Rydberg blockade on a 9×4 array, at detuning Δ = 0.5

36 atoms sit on a square grid of spacing 1:
  1  2  3  4
  5  6  7  8
  9 10 11 12
 13 14 15 16
 17 18 19 20
 21 22 23 24
 25 26 27 28
 29 30 31 32
 33 34 35 36
A radius of 1.2 blockades 59 pairs. No such pair may be doubly excited. In units of half the Rabi frequency, H = −Σ σˣᵢ − Δk on the allowed configurations, where k counts excited atoms and Δ = 0.5. Bound the lowest energy E₀.

Bounds, including those on Hψ/ψ, ⟨k⟩ and the cliques' levels, are rounded outwards (lower ones down, upper ones up). Widths come from the printed bounds.

Keeping the blockade only inside the cliques {1,5}, {2,3}, {4,8}, {6,7}, {9,10}, {11,15}, {12,16}, {13,14}, {17,21}, {18,22}, {19,20}, {23,24}, {25,29}, {26,30}, {27,31}, {28,32}, {33,34}, {35,36} enlarges the space, which can only lower the energy. Each clique is then a superatom whose drive grows as √size, with lowest level −(0.5 + √(0.25 + 4×2))/2 > −1.687, so E₀ ≥ −18×1.687 = −30.366. Keeping it inside the larger parts {1…18} and {19…36}, with 3023 and 3023 states, certified diagonalization gives E₀ ≥ −11.971 − 11.971 = −23.942.

Off-diagonal elements are ≤ 0, so E₀ ≥ min Hψ/ψ for any ψ > 0 (Barta). The N(k) configurations with k excitations leave at most F(k) atoms free to be excited. Take ψ = 0.84ᵏ. Then Hψ/ψ (last column) is lowest for an excited set that leaves the most free:
k | N | F | −k/0.84 − 0.5k − 0.84F ≥
0 | 1 | 36 | −30.24
1 | 36 | 33 | −29.42
2 | 571 | 30 | −28.59
3 | 5276 | 28 | −28.6
4 | 31,660 | 26 | −28.61
5 | 130,318 | 24 | −28.62
6 | 379,247 | 22 | −28.63
7 | 793,690 | 20 | −28.64
8 | 1,205,457 | 18 | −28.65
9 | 1,334,414 | 16 | −28.66
10 | 1,078,279 | 14 | −28.67
11 | 636,276 | 12 | −28.68
12 | 274,450 | 10 | −28.69
13 | 86,864 | 8 | −28.7
14 | 20,334 | 6 | −28.71
15 | 3544 | 4 | −28.72
16 | 454 | 3 | −29.57
17 | 40 | 1 | −29.58
18 | 2 | 0 | −30.43
So this ψ gives E₀ ≥ −30.43. From above, ψ = 0.8ᵏ weights the rows by N×0.64ᵏ ≈ 1, 23.0, 234, 1383, 5312, 13,993, 26,062, 34,907, 33,931, 24,039, 12,432, 4695, 1296, 263, 39.3, 4.39, 0.360, 0.0203, 0.000649. The unrounded weights give ⟨k⟩ ≥ 7.438, so E₀ ≤ −(0.5 + 2/0.8)⟨k⟩ ≤ −22.31.

Now let ψ be any function of k. Barta gives E₀ ≥ −28.67 if every ratio r(k) = ψ(k+1)/ψ(k) has F(k)r(k) ≤ 28.67 − 0.5k − k/r(k−1). Rounding each down:
  r(0) = 28.67/36 → 0.7963
  r(1) = (28.67 − 0.5 − 1/0.7963)/33 → 0.8155
  r(2) = (28.67 − 1 − 2/0.8155)/30 → 0.8405
  r(3) = (28.67 − 1.5 − 3/0.8405)/28 → 0.8428
  then 0.8432, 0.8433, 0.8434, 0.8435, 0.8436, 0.8438, 0.8442, 0.8449, 0.8467, 0.852, 0.873, 0.9969, 1.54, 9.131
and finally 28.67 − 9 − 18/9.131 ≈ 18 ≥ 0. This is a tridiagonal eigenproblem with squared off-diagonals (k+1)F(k) = 36, 66, 90, 112, 130, 144, 154, 160, 162, 160, 154, 144, 130, 112, 90, 64, 51, 18. Rayleigh's upper bound replaces F(k) by its mean (k+1)N(k+1)/N(k), giving 36, 63.4, 83.2, 96.0, 103, 105, 103, 97.2, 89.7, 80.8, 71.4, 62.1, 53.5, 45.9, 39.2, 32.8, 25.5, 16.2.

Barta's and Rayleigh's bounds, each optimized separately, with parameters counted after symmetry and widths relative to the 13.38 that driving provably gains below −9:
  ψ(k), from the two tridiagonal eigenvalues (18 parameters): [−28.67, −22.38], 47%
The larger parts do better from below, and narrow that to [−23.942, −22.38], 12%.

Elsewhere ψ(k) gives [−7.81, −7.42] at Δ = −4, [−24.05, −19.07] at Δ = 0, [−46.65, −41.64] at Δ = 2 and [−360.92, −360.80] at Δ = 20. For large Δ the ends approach −18Δ − 18/Δ and −18Δ − 16.2/Δ.